The scattering parameter of the finite-range potential 1 + 4r⁴ in two dimensions, |m| = 1, bounded by its Born series

In the continuum in two dimensions, H = −∇² + g v(r) (ħ = 1, mass ½), with v(r) = 1 + 4r⁴ for r < 1 and v = 0 beyond. At zero energy and |m| = 1 the radial function R approaches r − a/r. How tightly do N Born terms confine a at g = −2 and g = 6, and what changes with |m| = 2?

Bounds are rounded outwards (lower ones down, upper ones up), as is the limit on the eigenvalues x, but coefficients in formulas go to the nearest. Percentages, except shares of μ, come from the printed numbers.

Expand R/r = Σ(−g)ⁿfₙ from the free solution f₀ = 1. Later orders are bounded and solve −fₙ₊₁″ − 3fₙ₊₁′/r = v fₙ with fₙ₊₁′(1) = −2fₙ₊₁(1). Then a = m₀g − m₁g² + m₂g³ − …, with mₙ = fₙ₊₁(1).

v f₀ = 1 + 4r⁴
f₁ = 7/12 − r²/8 − r⁶/12
m₀ = 3/8 = 0.375
v f₁ = 7/12 − r²/8 + 7r⁴/3 − 7r⁶/12 − r¹⁰/3
f₂ = 79/288 − 7r²/96 + r⁴/192 − 7r⁶/144 + 7r⁸/960 + r¹²/504
m₁ = 281/1680 ≈ 0.1672619
v f₂ = 79/288 − 7r²/96 + 635r⁴/576 − 49r⁶/144 + 9r⁸/320 − 7r¹⁰/36 + 157r¹²/5040 + r¹⁶/126
f₃ = 1583803/12700800 − 79r²/2304 + 7r⁴/2304 − 635r⁶/27648 + 49r⁸/11520 − 3r¹⁰/12800 + r¹²/864 − 157r¹⁴/1128960 − r¹⁸/45360
m₂ = 3479/46080 ≈ 0.07549913
m₃ ≈ 0.03412245, m₄ ≈ 0.01542426, m₅ ≈ 0.006972305

These are moments of a positive measure μ on the eigenvalues x of the Birman–Schwinger kernel K = √v (−∇²)⁻¹ √v, and a = ∫ g dμ/(1 + gx). Here Tr K = 7/12 ≈ 0.58333 and Tr K² = 5/24 ≈ 0.20833, which exceeds each x², so 0 < x < 1/2.1. For g > −2.1, Jensen's inequality for dμ shows that (3g/8)/(1 + 281g/630) is below a for repulsion and above it for attraction. For x dμ it gives a ≤ 3g/8 − (281g²/1680)/(1 + 24353g/53952). For (1 − 2.1x)dμ, whose mean is (m₁ − 2.1m₂)/(m₀ − 2.1m₁) = 3123/8512, it gives a ≥ (1444g/13955)/(1 + 3123g/8512) + (30313g/111640)/(1 + 10g/21). With m₀m₂ − m₁² = 30313/90316800, m₀m₃ − m₁m₂ = 309583/1845043200 and m₁m₃ − m₂² ≈ 7.2678×10⁻⁶, the two-point Gauss rule sharpens the first formula to (3g/8 + 0.0202123g²)/(1 + 0.499931g + 0.0216541g²). Decimals are shown rounded, while these formulas, the Born sums and the bounds use unrounded ones. The tables use such rules for N moments, fixing nodes at the ends of the range as needed (Radau, Lobatto), and gaps are relative to a as found by direct integration.

At g = −2 the sector has no bound state, since 2 < 2.1:
N | Born sum | lower | upper | gap
1 | −0.7500 | −15.75 | −0.75 | 194%
2 | −1.419 | −14.80 | −6.94 | 102%
3 | −2.023 | −12.19 | −7.630 | 59%
4 | −2.569 | −8.91 | −7.7131 | 16%
5 | −3.063 | −7.736 | −7.714248 | 0.28%
6 | −3.509 | −7.71507 | −7.71428914 | 0.010%
Direct integration (uncertified) gives −7.71428950, so the four-term sum misses by 67% and the Gauss rule by 0.015%.

At g = 6 the series diverges, its radius being below m₀/m₁ ≈ 2.242:
N | Born sum | lower | upper | gap
1 | 2.250 | 0.583 | 2.25 | 268%
2 | −3.771 | 0.612 | 0.689 | 12%
3 | 12.54 | 0.6163 | 0.6263 | 1.6%
4 | −31.69 | 0.623050 | 0.6252 | 0.35%
5 | 88.25 | 0.623072 | 0.6231330 | 0.0098%
6 | −237.0 | 0.62312513 | 0.6231308 | 0.00091%
Direct integration (uncertified) gives 0.62312530, so the upper bound has 96% of the slack at N = 4. The hard sphere's a ≤ 1 beats the upper bound up to N = 1.

With |m| = 2, R approaches r² − a/r², R/r² = Σ(−g)ⁿfₙ, f₀ = 1 and −fₙ₊₁″ − 5fₙ₊₁′/r = v fₙ with fₙ₊₁′(1) = −4fₙ₊₁(1):
v f₀ = 1 + 4r⁴
f₁ = 7/24 − r²/12 − r⁶/15
m₀ = 17/120 ≈ 0.1416667
v f₁ = 7/24 − r²/12 + 7r⁴/6 − 2r⁶/5 − 4r¹⁰/15
f₂ = 89/1440 − 7r²/288 + r⁴/384 − 7r⁶/360 + r⁸/240 + r¹²/720
m₁ = 151/5760 ≈ 0.02621528
v f₂ = 89/1440 − 7r²/288 + 1439r⁴/5760 − 7r⁶/60 + 7r⁸/480 − 7r¹⁰/90 + 13r¹²/720 + r¹⁶/180
f₃ = 175837/14515200 − 89r²/17280 + 7r⁴/9216 − 1439r⁶/345600 + 7r⁸/5760 − r¹⁰/9600 + 7r¹²/17280 − 13r¹⁴/181440 − r¹⁸/71280
m₂ = 14227/2851200 ≈ 0.004989829
m₃ ≈ 0.0009541449
Now Tr K = 7/24 ≈ 0.29167 and Tr K² = 37/960 ≈ 0.038542, so 0 < x < 1/5. For g > −5, (40931g/1554560)/(1 + 722g/6039) + (107579g/932736)/(1 + g/5) ≤ a ≤ 17g/120 − (151g²/5760)/(1 + 14227g/74745). At g = −2 that is −0.45367 ≤ a ≤ −0.45265, around the integrated −0.4528473, a gap of 0.23% instead of 59%. The Gauss rule (17g/120 + 0.00522112g²)/(1 + 0.221904g + 0.00584080g²) gives a ≤ −0.4528453. Numerically, the largest x is 1/5.224 instead of 1/2.212, and its share of μ 96% instead of 99%.